Local energies for two electrons on a graph of seven sites and nine bonds

The bonds ⟨ij⟩ are 1–2, 1–3, 2–4, 2–5, 3–6, 3–7, 4–5, 4–6, 5–7. An up and a down electron hop with amplitude −t, and have energy U on the same site and V on bonded sites. Enclose the lowest eigenvalue E₀ for
  (a) t = 2 on 1–2, 4–6, 5–7, 1 on 1–3, 3–6, 3–7 and 3 elsewhere; U = 3; V = −1
  (b) t = 1; U = 8; V = 1
  (c) t = 1; U = 2; V = 2

Bounds are rounded outwards (lower ones down, upper ones up). Percentages come from the rounded numbers as printed.

(a) Let ψ depend on the particles' sites, in the order named. No off-diagonal element is positive, so by Perron–Frobenius some ground state is nonnegative and has every symmetry. Up to the site permutations (1 6 7)(2 4 5) and (1 6)(2 4), and exchanging the electrons, the amplitudes (with their weights) are ψ₁ on [1,1] (3), ψ₂ on [1,2] (6), ψ₃ on [1,3] (6), ψ₄ on [1,4] (12), ψ₅ on [1,6] (6), ψ₆ on [2,2] (3), ψ₇ on [2,3] (6), ψ₈ on [2,4] (6), ψ₉ on [3,3] (1). The weight w counts the configurations that share an amplitude. H is symmetric for the squared norm Σ wψ², and ⟨H⟩ = Σ wψ(Hψ)/Σ wψ². On the amplitudes, H acts as
  (Hψ)₁ = 3ψ₁ − 4ψ₂ − 2ψ₃
  (Hψ)₂ = −2ψ₁ − ψ₂ − 6ψ₄ − 2ψ₆ − ψ₇
  (Hψ)₃ = −ψ₁ − ψ₃ − 2ψ₅ − 2ψ₇ − ψ₉
  (Hψ)₄ = −3ψ₂ − 3ψ₄ − 2ψ₅ − ψ₇ − 2ψ₈
  (Hψ)₅ = −2ψ₃ − 4ψ₄
  (Hψ)₆ = −4ψ₂ + 3ψ₆ − 12ψ₈
  (Hψ)₇ = −ψ₂ − 2ψ₃ − 2ψ₄ − 6ψ₇
  (Hψ)₈ = −4ψ₄ − 6ψ₆ − 7ψ₈
  (Hψ)₉ = −6ψ₃ + 3ψ₉
The row sums are −3, −12, −7, −11, −6, −13, −11, −17, −3, so E₀ ≥ −17 (Gershgorin).

For any positive ψ, the lowest level is a weighted average of the entry-by-entry ratios Hψ/ψ, as the overlap of ψ with that nonnegative ground state shows. So the least ratio is a lower bound (Barta), while ⟨H⟩ is an upper bound. ψ = (1, 2, 1, 2, 1, 4, 1, 5, 1) gives Hψ = (−7, −25, −7, −25, −10, −56, −14, −67, −3), with ratios −7, −12.5, −7, −12.5, −10, −14, −14, −13.4, −3. The least gives E₀ ≥ −14, and ⟨H⟩ = (−21 − 300 − 42 − 600 − 60 − 672 − 84 − 2010 − 3)/(3 + 24 + 6 + 48 + 6 + 48 + 6 + 150 + 1) = −948/73 ≤ −12.9863.

ψ = (2, 6, 2, 6, 3, 14, 3, 17, 1) gives Hψ = (−22, −77, −17, −79, −28, −186, −40, −227, −9), with ratios of about −11, −12.83, −8.5, −13.17, −9.33, −13.29, −13.33, −13.35, −9. The least gives E₀ ≥ −227/17 ≥ −13.3530, and ⟨H⟩ = (−132 − 2772 − 204 − 5688 − 504 − 7812 − 720 − 23154 − 9)/(12 + 216 + 24 + 432 + 54 + 588 + 54 + 1734 + 1) = −8199/623 ≤ −13.1605.

Hence −13.3530 ≤ E₀ ≤ −13.1605, a gap of 1.6% of the trial energy's depth below the best unsymmetrized configuration (at −1). Numerically (uncertified) E₀ ≈ −13.2141, so the lower bound has 72% of the slack.

(b) Now
  (Hψ)₁ = 8ψ₁ − 2ψ₂ − 2ψ₃
  (Hψ)₂ = −ψ₁ + ψ₂ − 2ψ₄ − ψ₆ − ψ₇
  (Hψ)₃ = −ψ₁ + ψ₃ − 2ψ₅ − ψ₇ − ψ₉
  (Hψ)₄ = −ψ₂ − ψ₄ − ψ₅ − ψ₇ − ψ₈
  (Hψ)₅ = −2ψ₃ − 2ψ₄
  (Hψ)₆ = −2ψ₂ + 8ψ₆ − 4ψ₈
  (Hψ)₇ = −ψ₂ − ψ₃ − 2ψ₄ − 2ψ₇
  (Hψ)₈ = −2ψ₄ − 2ψ₆ − ψ₈
  (Hψ)₉ = −6ψ₃ + 8ψ₉
The row sums are 4, −4, −4, −5, −4, 2, −6, −5, 2, so E₀ ≥ −6.

ψ = (1, 3, 3, 4, 3, 2, 5, 4, 2) gives Hψ = (−4, −13, −11, −19, −14, −6, −24, −16, −2), with ratios of about −4, −4.33, −3.67, −4.75, −4.67, −3, −4.8, −4, −1. The least gives E₀ ≥ −24/5 = −4.8, and ⟨H⟩ = (−12 − 234 − 198 − 912 − 252 − 36 − 720 − 384 − 4)/(3 + 54 + 54 + 192 + 54 + 12 + 150 + 96 + 4) = −2752/619 ≤ −4.4458.

ψ = (4, 11, 10, 15, 11, 6, 20, 12, 5) gives Hψ = (−10, −49, −41, −69, −50, −22, −91, −54, −20), with ratios of about −2.5, −4.45, −4.1, −4.6, −4.55, −3.67, −4.55, −4.5, −4. The least gives E₀ ≥ −23/5 = −4.6, and ⟨H⟩ = (−120 − 3234 − 2460 − 12420 − 3300 − 396 − 10920 − 3888 − 100)/(48 + 726 + 600 + 2700 + 726 + 108 + 2400 + 864 + 25) ≤ −4.4940.

Hence −4.6 ≤ E₀ ≤ −4.4940, a gap of 2.4% of the trial energy's depth below the best unsymmetrized configuration (at 0). Numerically E₀ ≈ −4.5015, so the lower bound has 93% of the slack.

(c) Now
  (Hψ)₁ = 2ψ₁ − 2ψ₂ − 2ψ₃
  (Hψ)₂ = −ψ₁ + 2ψ₂ − 2ψ₄ − ψ₆ − ψ₇
  (Hψ)₃ = −ψ₁ + 2ψ₃ − 2ψ₅ − ψ₇ − ψ₉
  (Hψ)₄ = −ψ₂ − ψ₄ − ψ₅ − ψ₇ − ψ₈
  (Hψ)₅ = −2ψ₃ − 2ψ₄
  (Hψ)₆ = −2ψ₂ + 2ψ₆ − 4ψ₈
  (Hψ)₇ = −ψ₂ − ψ₃ − 2ψ₄ − 2ψ₇
  (Hψ)₈ = −2ψ₄ − 2ψ₆
  (Hψ)₉ = −6ψ₃ + 2ψ₉
The row sums are −2, −3, −3, −5, −4, −4, −6, −4, −4, so E₀ ≥ −6.

ψ = (2, 3, 3, 4, 3, 3, 6, 3, 3) gives Hψ = (−8, −13, −11, −19, −14, −12, −26, −14, −12), with ratios of about −4, −4.33, −3.67, −4.75, −4.67, −4, −4.33, −4.67, −4. The least gives E₀ ≥ −19/4 = −4.75, and ⟨H⟩ = (−48 − 234 − 198 − 912 − 252 − 108 − 936 − 252 − 36)/(12 + 54 + 54 + 192 + 54 + 27 + 216 + 54 + 9) = −31/7 ≤ −4.4285.

ψ = (6, 9, 8, 13, 10, 9, 17, 10, 8) gives Hψ = (−22, −40, −35, −59, −42, −40, −77, −44, −32), with ratios of about −3.67, −4.44, −4.375, −4.54, −4.2, −4.44, −4.53, −4.4, −4. The least gives E₀ ≥ −59/13 ≥ −4.5385, and ⟨H⟩ = (−396 − 2160 − 1680 − 9204 − 2520 − 1080 − 7854 − 2640 − 256)/(108 + 486 + 384 + 2028 + 600 + 243 + 1734 + 600 + 64) ≤ −4.4485.

Hence −4.5385 ≤ E₀ ≤ −4.4485, a gap of 2.0% of the trial energy's depth below the best unsymmetrized configuration (at 0). Numerically E₀ ≈ −4.4544, so the lower bound has 93% of the slack.